Quantum bond vibrations in a C₃₀H₁₈ skeleton with seven six-membered rings

In a Su–Schrieffer–Heeger model without Coulomb terms, 30 π electrons in all, each of spin ½, move on 30 carbon atoms, bonded along 1–2–3–4–5–6–7–8–9–10–11–12–13–14–15–16–17–18–1, 3–16, 6–15, 8–13, 11–22–23–24–25–26–21–22, 12–19–20–21, 19–30–29–28–27–20. The one-electron matrix h has −t on each of the 36 bonds, and each t is the coordinate of its own untruncated oscillator, with the potential (t − 1)²/κ and the quantum ω. In units of an unstrained bond's hopping, κ = 0.8 and ω = 0.1. Enclose the ground energy E, counted from the free oscillators' zero-point energy.

Bounds are rounded outwards (lower ones down, upper ones up), and both terms of a bond's energy are rounded so as to lower it. The tables' gaps come from the printed numbers.

At t = 1, det(x + h) = (x − 1)(x + 1)(x²⁸ − 35x²⁶ + 541x²⁴ − 4884x²² + 28701x²⁰ − 115835x¹⁸ + 330097x¹⁶ − 672283x¹⁴ + 978904x¹² − 1008555x¹⁰ + 718953x⁸ − 341166x⁶ + 100927x⁴ − 16447x² + 1089). The occupied Hückel levels are −2.595, −2.421, −2.124, −1.971, −1.782, −1.496, −1.453, −1.310, −1.292, −1.129, −1.000, −0.800, −0.756, −0.655, −0.428, which give −42.424. A Lewis structure that doubles 1–18, 2–3, 4–5, 6–15, 7–8, 9–10, 11–12, 13–14, 16–17, 19–30, 20–27, 21–26, 22–23, 24–25, 28–29, at t = 1.8, gives E ≤ −15·2.8 = −42.

At any geometry the electrons' energy is at least −tr|X|, with X = h − μ, and tr|X| ≤ tr(A + XA⁻¹X)/2 for every matrix A > 0. That is quadratic in the t's, so H lies above a set of softened harmonic oscillators. For μ = 0 and a diagonal A, each atom adds −A/2. A bond gains −ct², with c the mean of 1/A on its two atoms, and its ground energy is −c/(1 − κc) + (ω/2)(√(1 − κc) − 1).
A = 2.4, as in McClelland's bound, gives E ≥ −30·1.2 − 36(0.625 + 0.0092) = −58.8312. Better, take A = 2.2 on the 18 atoms with two bonds and 2.6 on the twelve atoms with three bonds:
eleven bonds of type 2–2: c = 5/11, 1 − κc = 7/11, energy −0.7143 − 0.0102
14 bonds of type 2–3: c = 60/143, 1 − κc = 95/143, energy −0.6316 − 0.0093
eleven bonds of type 3–3: c = 5/13, 1 − κc = 9/13, energy −0.5556 − 0.0084
So E ≥ −(18·2.2 + 12·2.6)/2 − 11·0.7245 − 14·0.6409 − 11·0.564 = −58.5461.

From above, relaxing the bonds to t = 1 + κp, with p the bond order, moves the levels to −3.73, −3.51, −3.12, −2.96, −2.65, −2.24, −2.14, −1.93, −1.87, −1.65, −1.53, −1.22, −1.18, −1.03, −0.73, at an elastic cost of 10.311. From the unrounded levels, that determinant gives E ≤ −52.688, and mixing in states with one phonon and one electron–hole pair gives E ≤ −52.810 (40 ms). The unrounded levels' HOMO–LUMO gap goes from 0.856 to 1.462. The tables give upper minus lower bound relative to the upper bound's gain over Hückel, here 10.386. The choice A = |X|, with μ at the Fermi level, makes the inequality exact at one geometry. At the relaxed one its diagonal is 2.03, 1.98, 2.30, 1.97, 1.97, 2.30, 1.88, 2.31, 1.96, 1.99, 2.24, 2.20, 2.28, 1.90, 2.27, 2.27, 1.99, 2.03, 2.28, 2.26, 2.27, 2.27, 1.99, 2.03, 2.03, 1.99, 1.99, 2.03, 2.03, 1.98. The first two rows are worked above, and each later bound is a separate certificate with a full matrix A.
A | E ≥ | gap
a number | −58.8312 | 58%
by number of bonds | −58.5461 | 55%
|X| with every t ≈ 1.47 | −53.407 | 5.7%
|X| at the relaxed geometry | −53.178 | 3.5%
optimized (60 ms) | −53.173 | 3.5%

At the relaxed geometry the comparison potential touches the true one and is convex, so for classical nuclei that geometry is the global minimum (to 10⁻⁶ in energy). The optimized A leaves frequencies of 0.62 to 0.83 times ω. Against the determinant it loses 0.485, 1.0% of that in the potential's minimum and 99.0% in zero-point energy, while the phonon admixture gains 0.122. Uncertified:
bonds | Hückel p | relaxed t | mean t in the lower bound
1–2 | 0.70 | 1.57 | 1.57
1–18, 24–25, 28–29 | 0.63 | 1.49 | 1.49
2–3 | 0.58 | 1.47 | 1.46
3–4, 5–6 | 0.50 | 1.35 | 1.36
3–16 | 0.55 | 1.46 | 1.45
4–5 | 0.78 | 1.66 | 1.65
6–7 | 0.62 | 1.52 | 1.51
6–15 | 0.51 | 1.41 | 1.41
7–8 | 0.60 | 1.48 | 1.48
8–9 | 0.52 | 1.39 | 1.39
8–13 | 0.50 | 1.42 | 1.41
9–10 | 0.75 | 1.63 | 1.62
10–11 | 0.54 | 1.40 | 1.40
11–12 | 0.60 | 1.52 | 1.51
11–22 | 0.44 | 1.33 | 1.33
12–13 | 0.49 | 1.37 | 1.37
12–19 | 0.46 | 1.34 | 1.34
13–14 | 0.60 | 1.49 | 1.48
14–15 | 0.63 | 1.52 | 1.52
15–16 | 0.45 | 1.33 | 1.33
16–17, 20–27, 21–26 | 0.60 | 1.48 | 1.47
17–18, 29–30 | 0.70 | 1.57 | 1.56
19–20 | 0.55 | 1.46 | 1.46
19–30 | 0.59 | 1.47 | 1.47
20–21 | 0.44 | 1.32 | 1.32
21–22 | 0.56 | 1.47 | 1.46
22–23 | 0.60 | 1.47 | 1.47
23–24, 25–26, 27–28 | 0.69 | 1.57 | 1.56

one change | range of relaxed t | E ≥, relaxed A | E ≥, optimized A | E ≤ | gap
ω = 0.03 | as above | −52.836 | −52.836 | −52.726 | 1.1%
ω = 0.3 | as above | −54.156 | −54.113 | −53.015 | 10%
ω = 0.5 | as above | −55.134 | −55.021 | −53.186 | 17%
ω = 1 | as above | −57.579 | −57.180 | −53.525 | 33%
κ = 0.1 | 1.04 to 1.08 | −43.779 | −43.779 | −43.723 | 4.3%
κ = 0.2 | 1.09 to 1.16 | −45.130 | −45.129 | −45.022 | 4.1%
κ = 0.3 | 1.13 to 1.24 | −46.477 | −46.476 | −46.320 | 4.0%
κ = 1.2 | 1.46 to 2.02 | −58.519 | −58.511 | −58.011 | 3.2%
κ = 1.5 | 1.55 to 2.30 | −62.523 | −62.512 | −61.922 | 3.0%